Band minimum with Rashba spin–orbit coupling, in a rectangular lattice with plane group p2mg

A spin-½ particle in the infinite plane has H = p² + p₁σy − p₂σx + V, where p₁ and p₂ are the components of −i∇ along ∇x and across it (on the side of ∇y), and

V = −0.4 C₁ + 0.4 C₂
C₁ = cos y
C₂ = sin x sin 2y

The coordinates are the phases bᵢ·r of the cell's reciprocal basis, so ∇² = ∂x² + 0.75∂y², with energies in units of ħ²b₁²/2m. Reciprocal vectors G = (h, j) have integer entries, and |G|² = h² + 0.75j². Bound its least energy E₁ over all Bloch vectors.

Bounds are rounded outwards (lower ones down, upper ones up), and squared distances are rounded up. Percentages come from the printed numbers.

Term by term V ≥ −(0.4×1 + 0.4×1) = −0.8, and subdividing the cell proves V ≥ v = −0.705. First bound E₀, the least energy of p² + V, whose eigenfunction is positive and so fully symmetric.

function | t = p² | mean square
f₁ = 1 | 0 | 1
f₂ = cos y | 0.75 | 1/2
f₃ = sin x sin y | 1.75 | 1/4
f₄ = cos 2y | 3 | 1/2
f₅ = sin x sin 2y | 4 | 1/4
f₆ = sin x sin 3y | 7.75 | 1/4

C₁f₁ = f₂
C₂f₁ = f₅
Vf₁ = −0.4 f₂ + 0.4 f₅
C₁f₂ = (1/2) f₁ + (1/2) f₄
C₂f₂ = (1/2) f₃ + (1/2) f₆
Vf₂ = −0.2 f₁ + 0.2 f₃ − 0.2 f₄ + 0.2 f₆

Orthogonal to f₁ and f₂, p² + V ≥ t + v ≥ 1.75 − 0.705 = 1.045. So E = −0.11 is a lower bound if the Schur complement of p² + V − E on f₁ and f₂ is nonnegative. Each other function lowers that by at most the product of its couplings over t + v − E, which leaves [[a, b], [b, c]], with
a = 0.11 − 0.04/3.405 ≥ 0.0982
c = 0.43 − 0.01/1.155 − 0.02/2.405 − 0.01/7.155 ≥ 0.4116
b = −0.2
As a > 0 and ac ≥ b², E₀ ≥ −0.11. From above, f₁ + u f₂ has energy (−0.4 u + 0.375 u²)/(1 + 0.5 u²), and u = 0.47 gives E₀ ≤ −0.094. More functions give −0.1068 ≤ E₀ ≤ −0.1067.

Without V the least energy is min [p² − |p|] = −0.25, so E₁ ≥ −0.955. Multiplying the minimizing spinor plane wave by that eigenfunction gives E₁ ≤ E₀ − 0.25 ≤ −0.356. Completing squares, H = (p₁ + 0.5σy)² + (p₂ − 0.5σx)² − 0.5 + V. A gauge field, even a matrix one, can't bring the kinetic energy below that of the spinor's modulus, so this diamagnetic inequality gives E₁ ≥ E₀ − 0.5 ≥ −0.607. Or give a share s of p² to the spin terms and the rest to V, and add the two parts' least energies. These rows include the best of s = 0.1, 0.2, …, 0.9:

s | spin part ≥ | lattice part ≥ | E₁ ≥
0.5 | −0.500 | −0.181 | −0.681
0.7 | −0.358 | −0.243 | −0.601
0.9 | −0.278 | −0.374 | −0.652

V's symmetries, with the spin turned to match, and time reversal leave 1/4 of the zone, a quadrilateral with corners Γ = (0, 0), Y = (0, 1/2), X = (1/2, 0) and S = (1/2, 1/2). Keep 142 spinor waves, and use H ≥ p² − |p| − 0.705 on the rest, with |p| ≥ |G| − max |k|, in a Schur complement at energy 0.5, to get a lower matrix. Cut the domain into cells, and let μ be the lower matrix's least eigenvalue at k, which is at most the lowest band there. For any point c, μ − |k − c|² is concave in k, so its least value at the corners bounds the whole cell. With rounded entries, eight triangles give E₁ ≥ −0.452:

corners | μ there | c | squared distance to c | least difference
Γ, Y, (1/4, 1/4) | −0.307, −0.357, −0.418 | (0.19, 0.31) | 0.109, 0.064, 0.007 | −0.425
Γ, X, (1/4, 1/4) | −0.307, −0.425, −0.418 | (0.37, 0.1) | 0.145, 0.025, 0.032 | −0.452
(1/4, 1/4), Y, (1/4, 1/2) | −0.418, −0.357, −0.433 | (0.25, 0.42) | 0.022, 0.068, 0.005 | −0.440
(1/4, 1/4), (1/4, 1/2), (3/8, 3/8) | −0.418, −0.433, −0.443 | (0.34, 0.41) | 0.028, 0.015, 0.003 | −0.448
(1/4, 1/4), X, (1/2, 1/4) | −0.418, −0.425, −0.431 | (0.4, 0.14) | 0.032, 0.025, 0.020 | −0.451
(1/4, 1/4), (1/2, 1/4), (3/8, 3/8) | −0.418, −0.431, −0.443 | (0.4, 0.33) | 0.028, 0.015, 0.003 | −0.446
(3/8, 3/8), (1/4, 1/2), S | −0.443, −0.433, −0.437 | (0.38, 0.48) | 0.009, 0.018, 0.015 | −0.452
(3/8, 3/8), (1/2, 1/4), S | −0.443, −0.431, −0.437 | (0.45, 0.39) | 0.006, 0.018, 0.012 | −0.449

Ritz's value at (25/64, 1/2), found by the bisection below, gives E₁ ≤ −0.445755. The slack is the distance to the best upper bound, as a share of E₀ − E₁ ≈ 0.339. Now bisect the worst cell repeatedly, each half keeping its parent's bound if that is better. Here the corner values and distances aren't rounded.

method | E₁ ≥ | slack | time
diamagnetic | −0.607 | 48% | –
sharing, s = 0.7 | −0.601 | 46% | –
two triangles | −0.496 | 15% | 38 ms
eight triangles | −0.4506 | 1.4% | 0.2 s
30 triangles | −0.445783 | 0.0083% | 1.0 s

So −0.445783 ≤ E₁ ≤ −0.445755. At Γ the band is at least −0.307, so the minimum isn't there. The spin terms gain between 1.35 and 1.36 times what they do without V. At other couplings:

spin–orbit terms times | E₀ − E₁ | without V | a near-best k
0.5 | [0.084, 0.085] | 0.063 | (0.24, 0)
1 | [0.338, 0.340] | 0.250 | (0.39, 0.50)
1.5 | [0.695, 0.696] | 0.563 | (0.36, 0.50)